Certified bond orders and spin correlations of a ring of 6 sites in the extended Hubbard model

The six sites have one orbital each, and the six bonds are 1–2–3–4–5–6 and 1–6. The Hamiltonian is H = −t Σ hᵢⱼ + U Σ nᵢ↑nᵢ↓ + V Σ (nᵢ − 1)(nⱼ − 1), where hᵢⱼ = Σσ (c†ᵢσ cⱼσ + h.c.) hops along a bond. Here t = 1, U = 3 and V = 1.5 on the bonds, so energies are in units of t.

Consider the lowest state of this finite lattice model with five electrons and total spin S = Sᶻ = 1/2, or the equal mixture if there are several. We bound its expectation values of four local operators X, such as h₁₂, n₁↑n₁↓ and S₁·S₂. A bond's order is ⟨hᵢⱼ⟩/2.

Bounds are rounded outwards (lower ones down, upper ones up, after a tiny safety margin that can shift even round values). Ratios and percentages come from the printed numbers.

The one-electron levels are ±2 and ±1 (twice), so five free electrons leave an open shell, with three in the two orbitals at −1. A Lanczos vector of spin 1/2 over 300 determinants shows that the lowest doublet has ⟨H⟩ ≤ −5.9629, against −5.5692 for the best determinant found, a correlation energy of 0.3937. So that doublet's ⟨X⟩ lies between the least and greatest values over all moments that obey its ceiling on ⟨H⟩, make ⟨A†B⟩ a positive semidefinite matrix, and have ⟨A†Z⟩ = 0 for Z = Σnᵢ − 5 and the total Sᶻ − 1/2 and S⁺. They are also invariant under the 12 permutations of the sites that preserve H. A and B run over 1, cᵢσ, nᵢ, nᵢ↑nᵢ↓, cᵢ↑cᵢ↓ and the spins Sᵢ and the families below, together with adjoints, spin-rotated images and i ↔ j.

level | added | moments | ⟨H⟩ ≥ | room under the ceiling | room/correlation energy | seconds for all X
1 | nᵢ↓cᵢ↑ on the 6 sites | 45 | −8.0001 | 2.0372 | 517% | 0.4
2 | c†c and cc on all 15 pairs (the D, Q and G conditions); Sᶻᵢcⱼ↑ + S⁻ᵢcⱼ↓ on the 6 bonds | 157 | −6.1265 | 0.1636 | 42% | 1.9
3 | nᵢcⱼ↑ on the 6 bonds; c†ⱼ↓cᵢ↑cᵢ↓ on the 6 bonds; Sᶻᵢcₖ↑ + S⁻ᵢcₖ↓ on the 6 pairs i, k two bonds apart; the spin-½ parts of c†cc, one factor per site, on the 6 connected triples | 518 | −6.0082 | 0.0453 | 12% | 16
4 | stationarity conditions, ⟨[H, A†B]⟩ = 0, true of any eigenstate, for A and B of the form cᵢ↑ or nᵢ↓cᵢ↑ | 520 | −6.0078 | 0.0449 | 11% | 16

Each end of each interval on ⟨X⟩ has its own verified certificate.

X | level 1 | level 2 | level 3 | level 4 | symmetry-averaged trial state
h₁₂ | [0.82, 1.17] | [0.986, 1.148] | [1.058, 1.136] | [1.064, 1.132] | 1.113
n₁↑n₁↓ | [0.01, 0.33] | [0.072, 0.170] | [0.1060, 0.1538] | [0.1177, 0.1465] | 0.1347
S₁·S₂ | [−0.51, 0.27] | [−0.230, −0.112] | [−0.185, −0.133] | [−0.175, −0.138] | −0.154
S₁·S₃ | [−0.26, 0.53] | [−0.059, 0.063] | [−0.028, 0.029] | [−0.028, 0.027] | 0.002

Stationarity narrows the intervals by 4% for S₁·S₃ up to 40% for n₁↑n₁↓.

A worse trial state raises the ceiling. At level 3 the interval for h₁₂ then grows like this:

ceiling raised by | room | interval | width/√room
0 | 0.0453 | [1.058, 1.136] | 0.37
0.05 | 0.0953 | [1.034, 1.147] | 0.37
0.1 | 0.1453 | [1.013, 1.154] | 0.37
0.7 | 0.7453 | [0.840, 1.167] | 0.38

From the first row to the third, the width goes as the room to the power 0.51, near the ½ expected if the least energy at fixed ⟨X⟩ is quadratic in ⟨X⟩.